Ground-state energy in 5 dimensions of matter with the Riesz repulsion 1/r⁶

Identical classical particles lie in 5 dimensions at mean density 1, with the pair energy v(r) = 1/r⁶. Bound e₀, the infimum of the energy per particle e over all periodic configurations, with any cell and any number of particles in it.

Bounds are rounded outwards (lower ones down, upper ones up). Gaps come from the printed bounds, and shares of the slack are rounded so that they add up.

The potential is a mixture of Gaussians, v = ∫ exp(−τr²) dμ with dμ = τ² dτ/Γ(3). Each is positive and has a positive transform, so it contributes at least the larger of 0 and [(π/τ)^(5/2) − 1]/2. So split v at τ = π into the narrow part s = Γ(3, πr²)/(Γ(3) r⁶) and the wide part w, with ŵ(k) = ∫₀^π (π/τ)^(5/2) exp(−π²k²/τ) dμ. Poisson summation gives
e = b + ½ Σ n s(r) + ½ Σ m ŵ(k),
where n is the mean number of partners at distance r, m ≥ 0 is the Bragg intensity at |k| > 0 (1 for each reciprocal vector of a lattice), and transforms use exp(−2πik·x). Both sums are nonnegative, as in Onsager's argument, so e₀ ≥ b = [ŵ(0) − w(0)]/2 ≈ (31.00628 − 5.16771)/2, which rounds down to 12.9192.

The lowest six of 8 crystals, with both sums taken over all shells and their tails bounded:
crystal | first two r (n) | ½ Σ n s | first two k (m) | ½ Σ m ŵ | e, at most
D₅ | 1.231 (40), 1.741 (90) | 0.846 | 1.149 (10), 1.284 (32) | 0.449 | 14.215
D₅* | 1.149 (10), 1.284 (32) | 0.8786 | 1.231 (40), 1.741 (90) | 0.4417 | 14.240
A₅⁺³ | 1.202 (30), 1.473 (30) | 0.889 | 1.176 (20), 1.358 (30) | 0.458 | 14.267
A₅⁺² | 1.176 (20), 1.358 (30) | 0.899 | 1.202 (30), 1.473 (30) | 0.456 | 14.275
A₅ | 1.182 (30), 1.672 (90) | 1.039 | 1.092 (12), 1.381 (30) | 0.542 | 14.501
A₅* | 1.092 (12), 1.381 (30) | 1.158 | 1.182 (30), 1.672 (90) | 0.517 | 14.595

The sums can't both be small. For any radial Schwartz function g, Σ n g(r) − Σ m ĝ(k) = ĝ(0) − g(0), so g ≤ s and ĝ ≥ −ŵ give Cohn and Kumar's bound e₀ ≥ b + [ĝ(0) − g(0)]/2. One shell, the same in r and k, satisfies this identity for every cubic in x = πr² times e⁻ˣ if 8x² − 54x + 63 = 0 and n = m = eˣ/((4/5)x − 1). The larger root is x = 5.250, so r = 1.2927 and n = 59.55. A cubic can thus gain at most (59.55/2)(0.02252 + 0.01239), which rounds up to 1.04. With x = πr² and y = πk², the transform takes x, x², x³ times e⁻ˣ to 2.5 − y, 8.75 − 7y + y², 39.375 − 47.25y + 13.5y² − y³ times e⁻ʸ. So
g = (0.443 + 0.351x + 0.515x² − 0.0844x³) e⁻ˣ has
ĝ = (2.5035 + 0.0319y − 0.6244y² + 0.0844y³) e⁻ʸ.
Interval arithmetic proves both inequalities for this pair, which gains 1.03025: e₀ ≥ 13.94.

Optimized polynomials, verified in the same way. Gaps are relative to the upper bound. The shells (uncertified) are the first with a weight over 0.001 in the relaxed optimum, the cheapest n, m ≥ 0 that obey Poisson's formula to that degree. No configuration need have them.
degree | r (n) | k (m) | lower bound | gap | seconds
3 | 1.293 (59.6) | 1.293 (59.6) | 13.958 | 1.8% | 0.06
7 | 1.265 (49.9), 1.967 (270) | 1.265 (49.9), 1.967 (270) | 14.063 | 1.1% | 0.07
11 | 1.262 (48.9), 1.929 (217) | 1.262 (48.9), 1.929 (217) | 14.075 | 0.98% | 0.08
19 | 1.261 (48.6), 1.915 (199) | 1.261 (48.6), 1.915 (199) | 14.078 | 0.96% | 0.1
31 | 1.261 (48.6), 1.915 (198) | 1.261 (48.6), 1.915 (198) | 14.078 | 0.96% | 0.2
So 14.078 ≤ e₀ ≤ 14.215.

On the D₅ crystal, the slack n (s − g)/2 or m (ŵ + ĝ)/2 of the last g is shared as 8.9% at r = 1.231, 18.8% at r = 1.741, 3.0% at r = 2.132, 36.5% at k = 1.149, 2.1% at k = 1.284, 27.3% at k = 1.625 and 3.4% farther out.

With the g of degree 31, Σ n (s − g) is at most twice the gap of 0.137 in any configuration at least as good as the best crystal here. For r ≤ 1, s − g ≥ 0.19, so a particle averages at most 1.5 partners there, where an ideal gas has 5.3.